Casimir bounds for spins 5/2 on a 10-site fragment of the kagome lattice

All 10 sites have spin s = 5/2. H = Σ J Sᵢ·Sⱼ over 11 bonds:
J = 3 on 3–4, 3–7, 4–5, 4–7, 8–9
J = 2 on 1–2, 7–8, 9–10
J = 1 on 1–3, 2–3, 5–6
Bound E₀, the lowest of its 6.0×10⁷ energies, by splitting H into solvable pieces.

Bounds are rounded outwards (lower ones down, upper ones up). Gaps, the slack and its shares come from the printed numbers.

If H is a sum of pieces, E₀ is at least the sum of their lowest eigenvalues. S(A) sums the spins on the sites A, so S(A)² = Σ s(s+1) + 2Σ Sᵢ·Sⱼ. Two such spins of sizes a and b, coupled to c (written a ⊗ b → c), have S(A)·S(B) = [c(c+1) − a(a+1) − b(b+1)]/2. Images are under (1 2).

Minimizing each bond, E₀ ≥ −3×2×(5/2)×(5/2 + 1) − 3×(5/2)×(5/2 + 1) − 5×3×(5/2)×(5/2 + 1) = −210. That would need S₃·S(1,2,4,7) = −4×8.75 = −35, below its minimum −27.5.

A star is a site with some of its neighbours. A linear program shares the couplings among stars:
  S₃·S(1,2,4,7) ≥ −(5/2)×(10 + 1) = −27.5
  2 S₄·S(3,5,7) ≥ −2×(5/2)×(15/2 + 1) = −42.5
  S₇·S(3,4,8) ≥ −(5/2)×(15/2 + 1) = −21.25
  S₅·S(4,6) ≥ −(5/2)×(5 + 1) = −15
  S₇·S(3,8) ≥ −(5/2)×(5 + 1) = −15
  2 S₉·S(8,10) ≥ −2×(5/2)×(5 + 1) = −30
  2 S₁·S₂ ≥ −2×(5/2)×(5/2 + 1) = −17.5
  S₈·S₉ ≥ −(5/2)×(5/2 + 1) = −8.75
Pairs in several pieces get their full J: 2 + 1 = 3 on 3–4, 4–5, 4–7, 8–9; 3×1 = 3 on 3–7; 2×1 = 2 on 7–8. So E₀ ≥ −27.5 − 42.5 − 21.25 − 15 − 15 − 30 − 17.5 − 8.75 = −177.5. No weights do better: ⟨Sᵢ·Sⱼ⟩ = −8.75 on 1–2, 3–7, 4–5, 8–9; −6.25 on 1–3, 2–3, 3–4, 4–7, 5–6, 7–8, 9–10 obeys all such inequalities at this energy. But it makes S(1,2,3)² = 26.25 + 2×(−8.75 − 2×6.25) = −16.25, below its minimum 0.75.

Adding triangles:
  0.5 S(1,2,3)² ≥ 0.5×(1/2)×(3/2) = 0.375
  1.5 S(3,4,7)² ≥ 1.5×(1/2)×(3/2) = 1.125
  S₅·S(4,6) ≥ −(5/2)×(5 + 1) = −15
  S₈·S(7,9) ≥ −(5/2)×(5 + 1) = −15
  2 S₉·S(8,10) ≥ −2×(5/2)×(5 + 1) = −30
  S₁·S₂ ≥ −(5/2)×(5/2 + 1) = −8.75
  2 S₄·S₅ ≥ −2×(5/2)×(5/2 + 1) = −17.5
  S₇·S₈ ≥ −(5/2)×(5/2 + 1) = −8.75
Pairs in several pieces get their full J: 2×1 = 2 on 1–2, 7–8; 2 + 1 = 3 on 4–5, 8–9. Subtract the squares' s(s+1) terms, 6×8.75 = 52.5. So E₀ ≥ 0.375 + 1.125 − 15 − 15 − 30 − 8.75 − 17.5 − 8.75 − 52.5 = −146.

S(A)², S(B)² and S(A)·S(B) commute, so mixed pieces are solvable too, bonded or not:
  2 S₄·S(3,5,7) + 0.5 S(3,5,7)² is least at 5/2 ⊗ 9/2 → 2: 2×(−13.75) + 0.5×24.75 = −15.125
  S₇·S(3,4,8) + 0.25 S(3,4,8)² is least at 5/2 ⊗ 9/2 → 2: (−13.75) + 0.25×24.75 = −7.5625
  S₃·S(1,2) + S(1,2)² is least at 5/2 ⊗ 1 → 3/2: (−3.5) + 2 = −1.5
  −S₅·S(3,7) + 0.5 S(3,7)² is least at 5/2 ⊗ 2 → 9/2: −5 + 0.5×6 = −2
  S₅·S(4,6) ≥ −(5/2)×(5 + 1) = −15
  −0.5 S₈·S(3,4) + 0.25 S(3,4)² is least at 5/2 ⊗ 2 → 9/2: −0.5×5 + 0.25×6 = −1
  S₈·S(7,9) ≥ −(5/2)×(5 + 1) = −15
  2 S₉·S(8,10) ≥ −2×(5/2)×(5 + 1) = −30
Pairs in several pieces get their full J: 2 + 2×0.5 = 3 on 3–4; 1 − 1 = 0 on 3–5, 5–7; 3×1 = 3 on 3–7; 0.5 − 0.5 = 0 on 3–8, 4–8; 2 + 1 = 3 on 4–5, 4–7, 8–9; 2×1 = 2 on 7–8. Subtract the squares' s(s+1) terms, 5.75×8.75 = 50.3125. So E₀ ≥ −15.125 − 7.5625 − 1.5 − 2 − 15 − 1 − 15 − 30 − 50.3125 = −137.5.

Any state's mean energy bounds E₀ from above. A collinear state with 2, 5, 7, 9 down frustrates 1–3, 3–4 and gives −4×18.75 − 3×12.5 − 2×6.25 + 6.25 + 18.75 = −100. In a coupled state Sᵢ acts as gᵢS(A) (projection theorem), with g = 1 at first. Joining A to B adds the energy K times the product S(A)·S(B), where K = Σ J gᵢgⱼ over the bonds between them:
  Align S(4,6) to 5: g = 1/2.
  Align S(8,10) to 5: g = 1/2.
  S(4,6) with S₅, 5 ⊗ 5/2 → 5/2: product (8.75 − 30 − 8.75)/2 = −15, K = 3×(1/2) + 1×(1/2) = 2, energy −30; g scales by (30 − 15)/8.75 = 12/7 and −5/7.
  S₃ with S(4,5,6), 5/2 ⊗ 5/2 → 2: product (6 − 8.75 − 8.75)/2 = −5.75, K = 3×(6/7) = 18/7, energy −207/14; g scales by 1/2 and 1/2.
  S(8,10) with S₉, 5 ⊗ 5/2 → 5/2: product (8.75 − 30 − 8.75)/2 = −15, K = 3×(1/2) + 2×(1/2) = 2.5, energy −37.5; g scales by (30 − 15)/8.75 = 12/7 and −5/7.
  S₁ with S₂, 5/2 ⊗ 5/2 → 0: product (0 − 8.75 − 8.75)/2 = −8.75, K = 2, energy −17.5.
  S(3,4,5,6) with S(8,9,10), 2 ⊗ 5/2 → 9/2: product (24.75 − 6 − 8.75)/2 = 5, K = 0, energy 0; g scales by (6 + 5)/24.75 = 4/9 and 5/9.
  S(3,4,5,6,8,9,10) with S₇, 9/2 ⊗ 5/2 → 2: product (6 − 24.75 − 8.75)/2 = −13.75, K = 3×(2/9) + 3×(4/21) + 2×(10/21) = 46/21, energy −1265/42.
So E₀ ≤ −30 − 207/14 − 37.5 − 17.5 − 1265/42 = −2728/21, with S = 2 carried by S(3…10).

method | certified E₀ | relative gap to −132.87
11 bonds | ≥ −210.00 | 58%
+ 24 stars | ≥ −177.50 | 34%
+ 2 triangles | ≥ −146.00 | 9.9%
8 pieces as above | ≥ −137.50 | 3.5%
best mixed pieces found (3 s) | ≥ −137.33 | 3.4%
SDP, ⟨O†O⟩ ≥ 0 for O linear in the spins (37 moments, <0.1 s) | ≥ −155.32 | 17%
SDP, O quadratic (776 moments, 0.6 s) | ≥ −134.15 | 0.96%
collinear | ≤ −100.00 | 25%
coupled | ≤ −129.90 | 2.2%
matrix-product state (80 multiplets kept, S = 2, 5 s) | ≤ −132.87 | 0

Uncertified ⟨Sᵢ·Sⱼ⟩, averaged over images, in the matrix-product state (coupled state in brackets): −7.75 (−8.75) on 1–2, −1.55 (0.00) on 1–3, −4.05 (−4.93) on 3–4, −4.17 (−3.06) on 3–7, −7.43 (−7.50) on 4–5, −3.08 (−2.62) on 4–7, −7.21 (−7.50) on 5–6, −6.91 (−6.55) on 7–8, −7.39 (−7.50) on 8–9, −7.46 (−7.50) on 9–10. The last split's slack, −132.87 + 137.5 = 4.63, divides among its pieces by how far their means in that state (from unrounded correlations) exceed their minima:
piece | mean | minimum | share with images
−S₅·S(3,7) + 0.5 S(3,7)² | −1.22 | −2 | 17%
2 S₄·S(3,5,7) + 0.5 S(3,5,7)² | −14.35 | −15.125 | 17%
S₈·S(7,9) | −14.29 | −15 | 15%
S₇·S(3,4,8) + 0.25 S(3,4,8)² | −6.90 | −7.5625 | 14%
−0.5 S₈·S(3,4) + 0.25 S(3,4)² | −0.37 | −1 | 14%
S₃·S(1,2) + S(1,2)² | −1.09 | −1.5 | 9%
S₅·S(4,6) | −14.64 | −15 | 8%
2 S₉·S(8,10) | −29.69 | −30 | 7%
Rounding makes the shares total 101%.